A particle in a wavy disc with the harmonics 1, 3 and 5

A hard wall follows (ρ cos t, ρ sin t), with ρ = 1 + 0.2 cos t + 0.1 cos 3t − 0.05 cos 5t. Bound the lowest eigenvalue λ of the continuum −∇² inside.

Bounds, including those on the sums u and v, are rounded outwards (lower ones down, upper ones up). Percentages come from the printed bounds.

The area is 1.02625π, so Faber–Krahn gives λ ≥ 5.635. In polar coordinates, these two sums solve −∇²ψ = k²ψ exactly, for k = 2.38 and 2.47:

u = J₀(2.38r) + 0.49 J₁(2.38r) cos θ − 0.03 J₂(2.38r) cos 2θ + 0.72 J₃(2.38r) cos 3θ − 0.05 J₄(2.38r) cos 4θ − 4.3 J₅(2.38r) cos 5θ + 6 J₆(2.38r) cos 6θ
v = J₀(2.47r) + 0.53 J₁(2.47r) cos θ + 0.08 J₂(2.47r) cos 2θ + 0.64 J₃(2.47r) cos 3θ − 0.21 J₄(2.47r) cos 4θ − 3 J₅(2.47r) cos 5θ + 3.9 J₆(2.47r) cos 6θ

Along the part of the wall that symmetry doesn't repeat, with each term rounded to three decimals and left out if that gives zero:

t | r | u on the wall | v on the wall
0° | 1.250 | −0.251 + 0.171 − 0.015 + 0.219 − 0.006 − 0.179 + 0.065 = 0.004 | −0.288 + 0.162 + 0.039 + 0.208 − 0.030 − 0.146 + 0.052 = −0.003
15° | 1.251 | −0.252 + 0.164 − 0.013 + 0.155 − 0.003 − 0.046 = 0.005 | −0.289 + 0.156 + 0.034 + 0.147 − 0.015 − 0.038 = −0.005
30° | 1.217 | −0.223 + 0.160 − 0.007 + 0.003 + 0.138 − 0.057 = 0.014 | −0.262 + 0.155 + 0.019 + 0.014 + 0.113 − 0.045 = −0.006
45° | 1.106 | −0.112 + 0.160 − 0.123 + 0.004 + 0.075 = 0.004 | −0.156 + 0.162 − 0.118 + 0.021 + 0.061 = −0.030
60° | 0.975 | 0.045 + 0.131 + 0.006 − 0.132 + 0.001 − 0.030 + 0.017 = 0.038 | −0.002 + 0.137 − 0.017 − 0.128 + 0.007 − 0.025 + 0.013 = −0.015
75° | 0.933 | 0.099 + 0.070 + 0.010 − 0.084 − 0.001 − 0.047 = 0.047 | 0.053 + 0.074 − 0.029 − 0.082 − 0.006 − 0.039 = −0.029
90° | 1.000 | 0.013 + 0.013 − 0.003 − 0.019 = 0.004 | −0.033 − 0.035 − 0.015 − 0.015 = −0.098
105° | 1.067 | −0.068 − 0.062 + 0.012 + 0.114 − 0.002 + 0.087 = 0.081 | −0.114 − 0.063 − 0.032 + 0.110 − 0.009 + 0.071 = −0.037
120° | 1.025 | −0.018 − 0.125 + 0.007 + 0.148 + 0.002 + 0.038 + 0.022 = 0.074 | −0.064 − 0.130 − 0.018 + 0.142 + 0.008 + 0.031 + 0.018 = −0.013
135° | 0.894 | 0.151 − 0.196 + 0.076 + 0.002 − 0.029 = 0.004 | 0.106 − 0.208 + 0.074 + 0.010 − 0.024 = −0.042
150° | 0.783 | 0.302 − 0.247 − 0.005 + 0.001 − 0.019 − 0.005 = 0.027 | 0.261 − 0.266 + 0.014 + 0.003 − 0.016 − 0.004 = −0.008
165° | 0.749 | 0.350 − 0.275 − 0.008 − 0.049 − 0.001 + 0.005 = 0.022 | 0.311 − 0.298 + 0.022 − 0.048 − 0.003 + 0.004 = −0.012
180° | 0.750 | 0.349 − 0.285 − 0.009 − 0.070 − 0.001 + 0.018 + 0.004 = 0.006 | 0.309 − 0.308 + 0.025 − 0.068 − 0.005 + 0.015 + 0.003 = −0.029

A fine grid with a bound on the second derivative proves u ≥ 0.0031 and v ≤ −0.0025 on the whole wall. As v(0) = 1, a nodal domain of v lies inside, so λ ≤ 2.47² = 6.1009. If u were negative somewhere inside, that nodal domain would have the level 2.38², and so by Faber–Krahn an area of at least 1.020π. For r ≤ 0.1, |Jₘ(x)| ≤ (x/2)ᵐ/m! gives u ≥ J₀(0.238) − 0.059 > 0. The remaining area 1.01625π is too small. So u is positive, and by Barta λ ≥ 2.38² = 5.6644. Linear programs for the coefficients, which must leave a margin for the gaps in the grid, give:

highest order | lower | upper | gap/upper | time
0 | 3.6 | 10.4 | 65% | 0.1 s
1 | 4.61 | 7.36 | 37% | 0.2 s
2 | 4.64 | 6.84 | 32% | 0.3 s
4 | 5.37 | 6.27 | 14% | 0.6 s
7 | 5.71 | 6.04 | 5.5% | 0.8 s
11 | 5.82 | 5.95 | 2.2% | 1.2 s
17 | 5.861 | 5.900 | 0.66% | 2.0 s

The best lower bound, 5.861, beats Faber–Krahn by 4.0%.